Anisotropic chiral two-photon Rabi model with a Stark term: bounds on ⟨a†a⟩

A doublet (σz = ±1, σ₊ = σ₋† = |↑⟩⟨↓|) couples to untruncated oscillators a and b. In units of a's quantum,
H = a†a + b†b + 0.1σz − 0.1σz a†a + 0.25(a²σ₊ + a†²σ₋) + 0.1(b†²σ₊ + b²σ₋).
Enclose ⟨a†a⟩ in the lowest of the states that H connects to |0,0,↑⟩ (no quanta in a, none in b).

Bounds are rounded outwards (lower ones down, upper ones up), and pivots are rounded down. Widths come from the printed numbers.

b²σ₋ annihilates |0,0,↑⟩, and a†²σ₋ and b†²σ₊ alternately generate |0,0,↑⟩, |2,0,↓⟩, |2,2,↑⟩, |4,2,↓⟩, |4,4,↑⟩, …. In this chain d(n) = ⟨n|H|n⟩ and β(n) = ⟨n−1|H|n⟩², counting sites from 0.
|2j,2j,↑⟩: d(2j) = 2j + 2j + 0.1 − 0.1(2j) = 3.8j + 0.1, β(2j) = 0.01(2j)(2j−1).
|2j+2,2j,↓⟩: d(2j+1) = (2j+2) + 2j − 0.1 + 0.1(2j+2) = 4.2j + 2.1, β(2j+1) = 0.0625(2j+2)(2j+1).
Thus d = 0.1, 2.1, 3.9, 6.3, 7.7, 10.5, 11.5, 14.7, … and β = 0, 0.125, 0.02, 0.75, 0.12, 1.875, 0.3, 3.5, ….

The lowest state is a trial state for H + εa†a, whose lowest level therefore obeys E(ε) ≤ E(0) + ε⟨a†a⟩. So E(0) is needed from above, and E(±ε) from below. The state ψ = (100, −17, 1) has Σψ² = 10290 and Σdψ² = 1000 + 606.9 + 3.9 = 1610.8, and the links subtract 2(1700√0.125 + 17√0.02) ≥ 1206.8, so ⟨H⟩ ≤ (1610.8 − 1206.8)/10290 ≤ 0.0393. Its own value of a†a, (578 + 2)/10290 ≈ 0.0564, is no bound.

For ε = 0.05, d(2j) = 3.9j + 0.1 and d(2j+1) = 4.3j + 2.2. For any weight q > 0, a link can lower the energy by at most qψ(n)² + (β/q)ψ(n−1)², by a completed square. So H ≥ diag R, with R(n) = d(n) − q(n) − β(n+1)/q(n+1) and q(0) = 0. The weights q(2j) = 2j and q(2j+1) = 2j+2 give
R(2j) = 3.9j + 0.1 − 2j − 0.0625(2j+1) = 1.775j + 0.0375,
R(2j+1) = 4.3j + 2.2 − (2j+2) − 0.01(2j+1) = 2.28j + 0.19.
Beyond site 3, R(n) ≥ R(4) = 3.5875 ≥ x = 0.0418, so there the pivots of H − x, eliminated inwards by p(n) = d(n) − x − β(n+1)/p(n+1), are at least q(n). From q(4) = 4, rounding down:
p(3): 6.4582 − 0.12/4 → 6.4282
p(2): 3.9582 − 0.75/6.4282 → 3.8415
p(1): 2.1582 − 0.02/3.8415 → 2.1529
p(0): 0.0582 − 0.125/2.1529 → 0.0001
All are positive, so E(0.05) ≥ 0.0418.

For ε = −0.05, d(2j) = 3.7j + 0.1 and d(2j+1) = 4.1j + 2. The same q gives R(2j) = 1.575j + 0.0375 and R(2j+1) = 2.08j − 0.01. Beyond site 3, R(n) ≥ R(4) = 3.1875 ≥ x = 0.036, and from q(4) = 4:
p(3): 6.064 − 0.12/4 → 6.034
p(2): 3.764 − 0.75/6.034 → 3.6397
p(1): 1.964 − 0.02/3.6397 → 1.9585
p(0): 0.064 − 0.125/1.9585 → 0.0001
So E(−0.05) ≥ 0.036.

Hence ⟨a†a⟩ ≥ (0.0418 − 0.0393)/0.05 = 0.05 and ⟨a†a⟩ ≤ (0.0393 − 0.036)/0.05 = 0.066. With more digits in the energies, and ⟨a†a⟩ ≈ 0.0576 as the scale:
last site kept | ε | lower | upper | width/⟨a†a⟩
1 | ±0.1 | 0.049 | 0.067 | 0.31
1 | ±0.01 | 0.028 | 0.087 | 1.0
1 | ±0.001 | −0.23 | 0.35 | 10
3 | ±0.1 | 0.052 | 0.064 | 0.21
3 | ±0.01 | 0.0570 | 0.0581 | 0.019
3 | ±0.001 | 0.05747 | 0.05764 | 0.0030
5 | ±0.1 | 0.052 | 0.064 | 0.21
5 | ±0.01 | 0.0570 | 0.0581 | 0.019
5 | ±0.001 | 0.05750 | 0.05761 | 0.0019

The curvature −E″(0) ≈ 0.11 adds about 0.11|ε| to the width at small ε, while errors in the energies are divided by |ε|. From the row with last site 5 and ε = ±0.001, 0.05750 ≤ ⟨a†a⟩ ≤ 0.05761.